IMS localization for a quartic double well

(a) A particle on the line has H = −d²/dx² + V with V = x⁴/4 − 2x² − x/4 (ħ²/2m = 1). E₀ is its lowest energy. Bound E₀ from below by treating each well separately.
(b) As in (a), with V = x⁴/2 − 4x² − x/4.
(c) As in (a), with V = x⁴ − 8x² − x/4.

Bounds are rounded outwards (lower ones down, upper ones up), and the cost α′² is rounded up. Gaps and percentages come from the rounded numbers as printed.

(a) Let J₊ = sin α and J₋ = cos α, where α rises linearly from 0 to π/2 across |x| < L. Then H = ΣJ(H − α′²)J. On each piece, −d²/dx² ≥ W′ − W² can use its own W; put U = V + W′ − W². With L = 1, the cost inside is α′² = π²/16 < 5/8.

Right piece. W = 2x²/5 − 3x/10 − 4/5 gives U = 9x⁴/100 + 6x³/25 − 29x²/20 + 7x/100 − 47/50. For x = 1 + t with t ≥ 0, U = 9t⁴/100 + 3t³/5 − 19t²/100 − 7t/4 − 199/100, and
  U + 13/4 = (t − 1)²(9t²/100 + 77t/100 + 63/50) + t³/100 ≥ 0
For |x| ≤ 1,
  U + 21/8 = (9/100)x²(x + 4/3)² + (x + 1)(42/25 − 161x/100) + 1/200 ≥ 0
The piece's bound is min(−13/4, −21/8 − 5/8) = −13/4.

Left piece. W = 2/5 − x²/5 gives U = 21x⁴/100 − 46x²/25 − 13x/20 − 4/25. For x = −1 − t with t ≥ 0, U = 21t⁴/100 + 21t³/25 − 29t²/50 − 219t/100 − 57/50, and
  U + 23/8 = (t − 1)²(21t²/100 + 63t/50 + 173/100) + t/100 + 1/200 ≥ 0
For |x| ≤ 1,
  U + 61/25 = 21x⁴/100 − 46x²/25 − 13x/20 + 57/25 = (1 − x)[(x + 1)[(21/100)(x + 1)(1 − x) + 71/50] + 13/20] ≥ 0
The piece's bound is min(−23/8, −61/25 − 5/8) = −613/200. Hence E₀ ≥ −13/4 = −3.25.

Upper bound. The mean energy of any trial state is at least E₀. Take ψ = φ = e^(−(x − 11/6)²), so that ψ′/φ = 11/3 − 2x. Averaging over the normalized φ², x is Gaussian with mean 11/6 and variance 1/4, so ⟨x⟩ = 11/6, ⟨x²⟩ = 65/18 and ⟨x⁴⟩ = 10709/648. Then
  kinetic = ⟨4x² − 44x/3 + 121/9⟩ = 130/9 − 242/9 + 121/9 = 1
  potential = ⟨x⁴/4 − 2x² − x/4⟩ = 10709/2592 − 65/9 − 11/24 = −9199/2592
and E₀ ≤ 1 − 9199/2592 = −6607/2592 < −2.548.

So −3.250 ≤ E₀ ≤ −2.548, a gap of 37% of the zero-point energy (1.91). Numerically (uncertified) E₀ ≈ −2.5985. On the same scale the lower bound misses it by 34%, and the upper by 2.6%. One quadratic W for the whole line would reach about −3.942 (uncertified).

(b) With L = 1, the cost inside is α′² = π²/16 < 5/8.

Right piece. W = 7x²/10 − 2x/5 − 9/5 gives U = x⁴/100 + 14x³/25 − 41x²/25 − 29x/100 − 91/25. For x = 1 + t with t ≥ 0, U = t⁴/100 + 3t³/5 + t²/10 − 37t/20 − 5, and
  U + 123/20 = t⁴/100 + 3t³/5 + t²/10 − 37t/20 + 23/20 = t(t − 1)²(t/100 + 31/50) + (133/100)(t − 13/14)² + 9/2800 ≥ 0
For |x| ≤ 1,
  U + 277/50 = (x + 1)[(1 − x)[(1 − x)(x/100 + 57/100) + 53/50] + 27/100] ≥ 0
The piece's bound is min(−123/20, −277/50 − 5/8) = −1233/200.

Left piece. W = −x²/2 − x/4 + 5/4 gives U = x⁴/4 − x³/4 − 45x²/16 − 5x/8 − 29/16. For x = −1 − t with t ≥ 0, U = t⁴/4 + 5t³/4 − 9t²/16 − 13t/4 − 7/2, and
  U + 35/6 = t⁴/4 + 5t³/4 − 9t²/16 − 13t/4 + 7/3 = (t − 1)²(t²/4 + 7t/4 + 1) + (27/16)(t − 8/9)² ≥ 0
For |x| ≤ 1,
  U + 21/4 = x⁴/4 − x³/4 − 45x²/16 − 5x/8 + 55/16 = (1 − x)[(x + 1)[(x + 1)(1/2 − x/4) + 33/16] + 7/8] ≥ 0
The piece's bound is min(−35/6, −21/4 − 5/8) = −47/8. Hence E₀ ≥ −1233/200 = −6.165.

Upper bound. Take ψ = φ = e^(−5(x − 11/6)²/4), so that ψ′/φ = 55/12 − 5x/2. Averaging over the normalized φ², x is Gaussian with mean 11/6 and variance 1/5, so ⟨x⟩ = 11/6, ⟨x²⟩ = 641/180 and ⟨x⁴⟩ = 500593/32400. Then
  kinetic = ⟨25x²/4 − 275x/12 + 3025/144⟩ = 3205/144 − 3025/72 + 3025/144 = 5/4
  potential = ⟨x⁴/2 − 4x² − x/4⟩ = 500593/64800 − 641/45 − 11/24 = −452147/64800
and E₀ ≤ 5/4 − 452147/64800 < −5.727.

So −6.165 ≤ E₀ ≤ −5.727, a gap of 16% of the zero-point energy (2.73). Numerically (uncertified) E₀ ≈ −5.7766. On the same scale the lower bound misses it by 14%, and the upper by 1.8%. One quadratic W for the whole line would reach about −7.940 (uncertified).

(c) With L = 1, the cost inside is α′² = π²/16 < 5/8.

Right piece. W = x² − x/3 − 37/12 gives U = 2x³/3 − 35x²/18 − 11x/36 − 1417/144. For x = 1 + t with t ≥ 0, U = 2t³/3 + t²/18 − 79t/36 − 1645/144, and
  U + 129/10 = 2t³/3 + t²/18 − 79t/36 + 1063/720 = (t − 1)²(2t/3 + 35/36) + (5/12)(t − 11/10)² ≥ 0
For |x| ≤ 1,
  U + 583/48 = 2x³/3 − 35x²/18 − 11x/36 + 83/36 = (x + 1)[(1 − x)(35/18 − 2x/3) + 13/36] ≥ 0
The piece's bound is min(−129/10, −583/48 − 5/8) = −129/10.

Left piece. W = −x² − x/2 + 5/2 gives U = −x³ − 13x²/4 + x/4 − 27/4. For x = −1 − t with t ≥ 0, U = t³ − t²/4 − 15t/4 − 37/4, and
  U + 62/5 = t³ − t²/4 − 15t/4 + 63/20 = (t − 6/5)²(t + 171/80) + (1/80)(t − 12/5)² ≥ 0
For |x| ≤ 1,
  U + 43/4 = −x³ − 13x²/4 + x/4 + 4 = (1 − x)[(x + 1)(x + 13/4) + 3/4] ≥ 0
The piece's bound is min(−62/5, −43/4 − 5/8) = −62/5. Hence E₀ ≥ −129/10 = −12.9.

Upper bound. Take ψ = φ = e^(−2(x − 19/10)²), so that ψ′/φ = 38/5 − 4x. Averaging over the normalized φ², x is Gaussian with mean 19/10 and variance 1/8, so ⟨x⟩ = 19/10, ⟨x²⟩ = 747/200 and ⟨x⁴⟩ = 631459/40000. Then
  kinetic = ⟨16x² − 304x/5 + 1444/25⟩ = 1494/25 − 2888/25 + 1444/25 = 2
  potential = ⟨x⁴ − 8x² − x/4⟩ = 631459/40000 − 747/25 − 19/40 = −582741/40000
and E₀ ≤ 2 − 582741/40000 < −12.568.

So −12.900 ≤ E₀ ≤ −12.568, a gap of 8.5% of the zero-point energy (3.89). Numerically (uncertified) E₀ ≈ −12.6106. On the same scale the lower bound misses it by 7.4%, and the upper by 1.1%. One quadratic W for the whole line would reach about −15.939 (uncertified).